The form factor and inner probability of a valence electron in Hellmann's pseudopotential, for l = 0

One particle moves in the 3D continuum with H = −½∇² + V, where V = −1/r + exp(−r/2)/r. Its lowest state with angular momentum l = 0 is ψ, with energy E₀. Enclose the form factor F = ⟨sin(qr)/(qr)⟩ at q = 1/3 and the inner probability P that r < 11/2, using trial functions that are exp(−κr) times a polynomial of n terms. Bounds are rounded outwards. Widths are taken from the printed bounds; other table entries, intermediate steps and diagnostics use unrounded values.

The bound τ is rounded up, except where it multiplies another number. The table's energies E are rounded up too.

The core term is positive, so V ≥ −1/r, and the second l = 0 level is at least that Coulomb problem's, β = −1/8.

Take the radial trial function φ = g = exp(−3r/10). Averages over the density g²r² are [rᵏ exp(−μr)] = (27/250)(k + 2)!/(3/5 + μ)^(k + 3). Hφ = hg, with h = −7/(10r) − 9/200 + exp(−r/2)/r. So E = [h] = −21/100 − 9/200 + 54/605 = −4011/24200 ≈ −0.16574, and [h²] = 441/5000 + 189/10000 + 81/40000 − 189/1375 − 243/30250 + 27/400 = 30141/968000 ≈ 0.0311374, which before rounding leaves the variance σ² ≈ 0.0036664. By Temple and Eckart, φ's angle to ψ has tan θ ≤ τ = σ/(β − E) = 0.060551/0.040744 ≈ 1.4862.

Expanding ⟨ψ|A|φ⟩ about either state shows that their means differ by at most τ(Δ + Δ_ψ), where Δ and Δ_ψ are the standard deviations of A in φ and ψ. For A = sin(r/3)/(r/3), φ has ⟨A⟩ = 6561/11236 ≈ 0.584 and ⟨A²⟩ = 81/181, so Δ = 0.3264. The gap limits ψ's spread: Aψ's excited part has the energy ½⟨A′²⟩, so Δ_ψ² ≤ ⟨A′²⟩/(2(β − E)) ≤ 0.5839², as |A′| ≤ 1/6. So ⟨A⟩ ≤ 0.5839 + 1.486×(0.3264 + 0.5839) ≈ 1.937, and likewise ⟨A⟩ ≥ −0.769. Trivially, also ⟨A⟩ ≤ 1.

In φ, P = 1 − (1949/200) exp(−33/10) ≈ 0.6406 = sin²(0.9279). A projector's angle changes by at most θ ≤ 0.9785, so P lies in [0.00, 1.00].

Each row takes the round κ with the least τ, in a range set by a numerical estimate of ⟨r⟩, with round coefficients up to n = 2 and Ritz vectors beyond, all evaluated in exact rationals. The times leave out the search:
n | κ | ms | E | σ | τ | F in φ | in ψ | P in φ | in ψ
1 | 3/10 | 1 | −0.165743 | 0.0606 | 1.49 | 0.5839 | [−0.77, 1.00] | 0.6406 | [0.00, 1.00]
2 | 1/2 | 0.8 | −0.172619 | 0.0146 | 0.307 | 0.6665 | [0.420, 0.913] | 0.7477 | [0.462, 0.949]
3 | 2/3 | 2 | −0.174452 | 0.00429 | 0.0868 | 0.7283 | [0.663, 0.794] | 0.8325 | [0.763, 0.892]
4 | 2/3 | 3 | −0.174452 | 0.00297 | 0.0602 | 0.7287 | [0.683, 0.774] | 0.8333 | [0.786, 0.876]
6 | 3/4 | 4 | −0.174454 | 7.09×10⁻⁵ | 0.00144 | 0.7286 | [0.7275, 0.7297] | 0.8334 | [0.8323, 0.8345]
8 | 4/5 | 16 | −0.174454 | 1.90×10⁻⁵ | 0.000385 | 0.72862 | [0.72833, 0.72892] | 0.83339 | [0.83310, 0.83368]
12 | 2/3 | 18 | −0.174454 | 4.76×10⁻⁷ | 9.62×10⁻⁶ | 0.728623 | [0.728616, 0.728631] | 0.833390 | [0.833383, 0.833398]

The last intervals are 0.0021% and 0.0018% of their middles wide. Finite differences (uncertified) give F = 0.7286 and P = 0.8334, and the rest of the spectrum from −0.0735, so β keeps 49% of the gap. The worked φ's true tan θ is 0.29, against 1.5. For F, the true Δ_ψ is 0.220, against the last row's bound of 0.530.